Ground state of 16 particles with the logarithmic repulsion −ln r on a ring torus

16 identical classical particles lie on the torus (ρ − 1.5)² + z² = 1 (ρ is the distance from the z axis). Each of the 120 pairs adds v = −ln r, with r the straight-line distance. Enclose the lowest energy E₀ over all configurations.

Bounds are rounded outwards (lower ones down, upper ones up). Gaps come from the printed bounds.

The tangent in r² at r = 3.65 gives v ≥ −0.79473 − 0.037531r² (rounded outwards). All points lie in a ball of squared radius 6.25, so Σ_pairs r² ≤ 1600, and E₀ ≥ −155.5. A regular 16-gon at ρ = 2.5 has the distances 0.975, 1.913, 2.778, 3.536, 4.157, 4.619, 4.904, 5. Unrounded, they give v = 0.02485, −0.6489, −1.022, −1.263, −1.425, −1.530, −1.590, −1.609, so E₀ ≤ −132.13.

The best of 600 numerical descents (point group D8d), with its particles grouped by place on the meridian, and with distances and energies from the unrounded positions:
particles | ρ | z | azimuths φ (°) | nearest r | Σv within
8 | 2.384 | 0.467 | 0 45 90 135 180 225 270 315 | 1.319 | −32.6447
8 | 2.384 | −0.467 | 23 68 113 158 203 248 293 338 | 1.319 | −32.6447
Pairs between rows add −68.4171. The total, verified and rounded up, gives E₀ ≤ −133.706.

Let K(x, x′) = Σ_m K_m(s, s′) cos m(φ − φ′), s being the place on the meridian. If each K_m is a positive semidefinite form in a few functions of s, then Σ_ij K, with i = j included, is a sum of squares. Subtracting it and sharing the one-body terms among the pairs gives E₀ ≥ 120 min [v − 2K(x, x′) + W(x) + W(x′)] with W = −K(x, x)/15. With functions adapted to the trial configuration above, a semidefinite program picks K at sampled positions, and the minimum is then bounded rigorously on small cells that cover all positions. Its dual, the relaxed optimum, is a pair distribution that no configuration need have. The table gives its (uncertified) particle count and mean z in zones cut midway between the rows above, omitting zones with under 0.01 and merging neighbours whose means nearly coincide. Gaps are relative to 16a|v′(a)| = 16.0, with a = 1.32 the median nearest distance.
functions for m = 0, 1, … | relaxed optimum | lower bound | gap | seconds
4 1 1 1 | 7.27 at 0.44, 8.73 at −0.38 | −139.27 | 35% | 5.2
5 3 2 1 1 | 16 at ≈0 | −136.25 | 16% | 5.7
6 5 4 3 2 2 1 | 7.94 at 0.4, 8.06 at −0.4 | −134.073 | 2.3% | 6.4
10 7 7 5 4 3 3 2 2 1 | 8 at 0.47, 8 at −0.47 | −133.720 | 0.088% | 12

A harmonic costs nothing on a thin ring where its own sum vanishes. On the trial's first row of 8, the unrounded angles give Σ_ij cos m(φ − φ′) = 0, 0, 0, 0, 0, 0, 0, 64, 0 for m = 1 to 9. Most of the best kernel's gap of 0.014 is lost in passing from sampled positions to whole cells.

In all, −133.720 ≤ E₀ ≤ −133.706, a gap of 0.088% against the tangent's 136%.